Bounds on ground-state correlations in the Hubbard model on the tetramerized chain at n = 1/2

Spin-½ electrons move on an infinite one-dimensional lattice with sites A, B, C and D in each cell. Each cell's bonds, with the far end's cell offset in brackets, are of three types:
  α (in tetramers): A–B, C–D, with t = 1
  β (in tetramers): B–C, with t = 1
  γ (between tetramers): D–A(1), with t = 0.3
Each site has two bonds.

  H = −Σ_bonds t T_ij + Σ_sites U d_i,

with T_ij = Σ_σ (c†_iσ c_jσ + h.c.), n_i = n_i↑ + n_i↓ and d_i = n_i↑ n_i↓. Here U = 4. There are n = 1/2 electrons per site, or 2 per cell, and e is the ground-state energy per site. What can be proved about ⟨d(A0)⟩ and ⟨S(D0)·S(A1)⟩, with S_i the spin at i, and about other local means, in any ground state averaged over the translations and point symmetries of H? Sites are named by position, so B1 is site B of cell 1.

Bounds and proved ranges are rounded outwards (lower ends down, upper ends up). Percentages and ratios come from the printed numbers.

Averaging also over spin rotations changes none of the means bounded here. The state's expectation values (moments) have the given density, and obey four more kinds of constraint. Minimizing and maximizing a mean over all symmetric moments that do so is a semidefinite program, whose dual certifies the range.

Positivity: ⟨O†O⟩ ≥ 0 for every O on one bond, and for all linear combinations of the following. Operators are taken from windows: those of radius 0 to 4, counted in bonds, around the sites A0 B0 hold 2, 4, 6, 8 and 10 sites. The largest supplies c_i; b_i. That of radius 1 supplies S_i; {n_i, n_i²}; c_i c_i; c†_i c_j; c_i c_j; ñ_i c_j; S_i c_j; c†_i c_j c_j; S_i S_j; c†_i c_j c_k; S_i c_l; ñ_i c_l. Here a pair i, j is a bond; a triple i, j, k is any three connected sites; l is two bonds from i; ñ_i = n_i − 1; b_iσ = (2n_i,−σ − 1)c_iσ. Adjoints and all spin components are included. Positivity is also imposed for all O on the sites A0 B0 C0 and C0 D0 A1. These involve 786 moments and give e ≥ −0.67171.

Energy: a ground state lies below every trial state. Uncorrelated sites, filled at random so as to minimize just the on-site terms, have energy 0. A Hartree–Fock state (local spins up to 0.21, hardly any net spin) gives e ≤ −0.60142. Matrix-product states of bond dimension 16 and 40 give e ≤ −0.66524 and −0.66527. So the moments' energy is held below −0.66527.

Stationarity: ⟨[H, O]⟩ = 0 for every number-conserving O. A search among O of low degree gave 54 independent equations with no new moments, raising the bound to −0.67114. Of five simple examples, the three most violated without stationarity follow. We write P_ij = c†_i↑ c†_i↓ c_j↓ c_j↑ + h.c., X_ij = Σ_σ (c†_iσ c_jσ + h.c.) n_i,−σ, Y_ij = Σ_σ (c†_iσ c_jσ + h.c.)(n_i,−σ − n_j,−σ)², S_ij = ½ c†_i σ c_j + h.c. (σ being the Pauli matrices) and R_kij = c†_k↑ c†_k↓ (c_i↓ c_j↑ + c_j↓ c_i↑) + h.c.
O = Σ_σ c†_iσ c_jσ − h.c., with i = B1, j = A1, gives after merging equivalent terms
  −2⟨n(A1)⟩ + 2⟨n(B1)⟩ − 4⟨X(A1,B1)⟩ + 4⟨X(B1,A1)⟩ − ⟨T(A1,C1)⟩ + 0.3⟨T(D0,B1)⟩ = 0.
From the best trial state's unrounded means these terms are about −0.80566, 1.19434, −0.23204, 0.57512, −0.77519 and 0.04343, which cancel to five decimals. Without stationarity, the moments found at the lowest and highest ⟨d(A0)⟩ make it 0.21 and −0.25.
O = Σ_σ n_i,−σ c†_iσ c_jσ − h.c., with i = A1, j = B1, gives after merging equivalent terms
  4⟨d(A1)⟩ − ⟨n(A1) n(B1)⟩ + 4⟨S(A1)·S(B1)⟩ + 2⟨P(A1,B1)⟩ + 2⟨X(A1,B1)⟩ − 2⟨X(B1,A1)⟩ + 2⟨Y(A1,B1)⟩ + ⟨X(A1,C1)⟩ − 0.15⟨n(A1) T(D0,B1)⟩ + 0.6⟨S(A1)·S(D0,B1)⟩ + 0.3⟨R(A1,D0,B1)⟩ = 0.
From the best trial state's unrounded means these terms are about 0.02, −0.10, −0.27, 0.05, 0.12, −0.29, 0.40, 0.08, 0.0009, −0.02 and 0.01, which cancel to two decimals. Without stationarity, the moments found at the lowest and highest ⟨d(A0)⟩ make it −0.23 and 0.23.
O = Σ_σ n_i,−σ c†_iσ c_jσ − h.c., with i = A1, j = D0, gives after merging equivalent terms
  1.2⟨d(D0)⟩ + ⟨X(A1,C0)⟩ − 0.3⟨n(D0) n(A1)⟩ + 1.2⟨S(D0)·S(A1)⟩ + 0.6⟨P(D0,A1)⟩ + 2⟨Y(D0,A1)⟩ − 0.5⟨n(A1) T(D0,B1)⟩ + 2⟨S(A1)·S(D0,B1)⟩ + ⟨R(A1,D0,B1)⟩ = 0.
From the best trial state's unrounded means these terms are about 0.006, 0.019, −0.046, −0.007, 0.001, 0.078, 0.003, −0.081 and 0.027, which cancel to three decimals. Without stationarity, the moments found at the lowest and highest ⟨d(A0)⟩ make it −0.12 and 0.12.

Stability: the state is a ground state of H − μN for some chemical potential μ, so ⟨O†[H − μN, O]⟩ ≥ 0. This is imposed for linear combinations of one-site operators from the window of radius 1. Since μ is unknown, they have to conserve N. For Hermitian O it is the sum rule ⟨[O, [H, O]]⟩ ≥ 0:
  O = d(A1) gives ⟨X(A1,B1)⟩ + 0.3⟨X(D0,A1)⟩ ≥ 0;
  O = n(A1) gives ⟨T(A1,B1)⟩ + 0.3⟨T(D0,A1)⟩ ≥ 0.

The table has the proved ranges as constraints are added, and then as some are weakened again.
constraints | ⟨d(A0)⟩ | ⟨S(D0)·S(A1)⟩ | seconds
single bonds and energy | 0.0000 to 0.0650 | −0.483 to 0.159 | <0.1
positivity and energy | 0.0005 to 0.0134 | −0.092 to 0.036 | 2
+ stationarity | 0.0039 to 0.0079 | −0.080 to 0.030 | 3
+ stability | 0.0039 to 0.0079 | −0.080 to 0.030 | 3
all four, with the mean-field ceiling −0.60142 | 0.0008 to 0.0272 | −0.197 to 0.066 | 3
no energy ceiling | 0.0000 to 0.2884 | −0.456 to 0.159 | 2
no energy ceiling and no stability | 0.0000 to 0.4089 | −0.456 to 0.160 | 2
For ⟨d(A0)⟩, stationarity narrows the range by 69%. With no ceiling it is 72 times as wide, and there stability cuts 29% of the range. For ⟨S(D0)·S(A1)⟩, stationarity narrows the range by 14%. With no ceiling it is 5.6 times as wide.

With all constraints, the proved ranges are these, beside uncertified values.
mean | bonds apart | proved range | best trial state | mean field
⟨n(B0)⟩ | 0 | 0.567 to 0.602 | 0.597 | 0.556
⟨n(A0)⟩ | 0 | 0.398 to 0.433 | 0.403 | 0.444
⟨d(A0)⟩ | 0 | 0.0039 to 0.0079 | 0.0049 | 0.0068
⟨d(B0)⟩ | 0 | 0.0219 to 0.0303 | 0.0293 | 0.0347
⟨T(A0,B0)⟩ | 1 | 0.888 to 0.935 | 0.926 | 0.966
⟨T(D0,A1)⟩ | 1 | 0.202 to 0.550 | 0.242 | 0.211
⟨T(B0,C0)⟩ | 1 | 0.910 to 1.028 | 1.010 | 0.742
⟨T(D0,B1)⟩ | 2 | 0.099 to 0.416 | 0.145 | 0.145
⟨S(D0)·S(A1)⟩ | 1 | −0.080 to 0.030 | −0.006 | −0.047
⟨S(B0)·S(C0)⟩ | 1 | −0.198 to −0.127 | −0.193 | −0.094
⟨S(A0)·S(B0)⟩ | 1 | −0.077 to −0.052 | −0.066 | −0.022
⟨n(A0) n(B0)⟩ | 1 | 0.086 to 0.120 | 0.095 | 0.039
⟨n(B0) n(C0)⟩ | 1 | 0.218 to 0.266 | 0.259 | 0.240
⟨n(D0) n(A1)⟩ | 1 | 0.106 to 0.196 | 0.153 | 0.192
⟨P(A0,B0)⟩ | 1 | 0.0187 to 0.0262 | 0.0225 | 0.0254
⟨P(B0,C0)⟩ | 1 | 0.042 to 0.060 | 0.058 | 0.069

The sign of the spin correlation is antiferromagnetic for ⟨S(B0)·S(C0)⟩ and ⟨S(A0)·S(B0)⟩, and left open for ⟨S(D0)·S(A1)⟩. The ranges prove, for instance, ⟨n(B0)⟩ > ⟨n(A0)⟩, ⟨d(B0)⟩ > ⟨d(A0)⟩, ⟨T(A0,B0)⟩ > ⟨T(D0,A1)⟩ and ⟨T(B0,C0)⟩ > ⟨T(D0,A1)⟩. They exclude the mean-field value of 9 of these means. The energy itself is known to 0.88% of the 0.66527 gained over the uncorrelated sites: −0.67114 ≤ e ≤ −0.66527.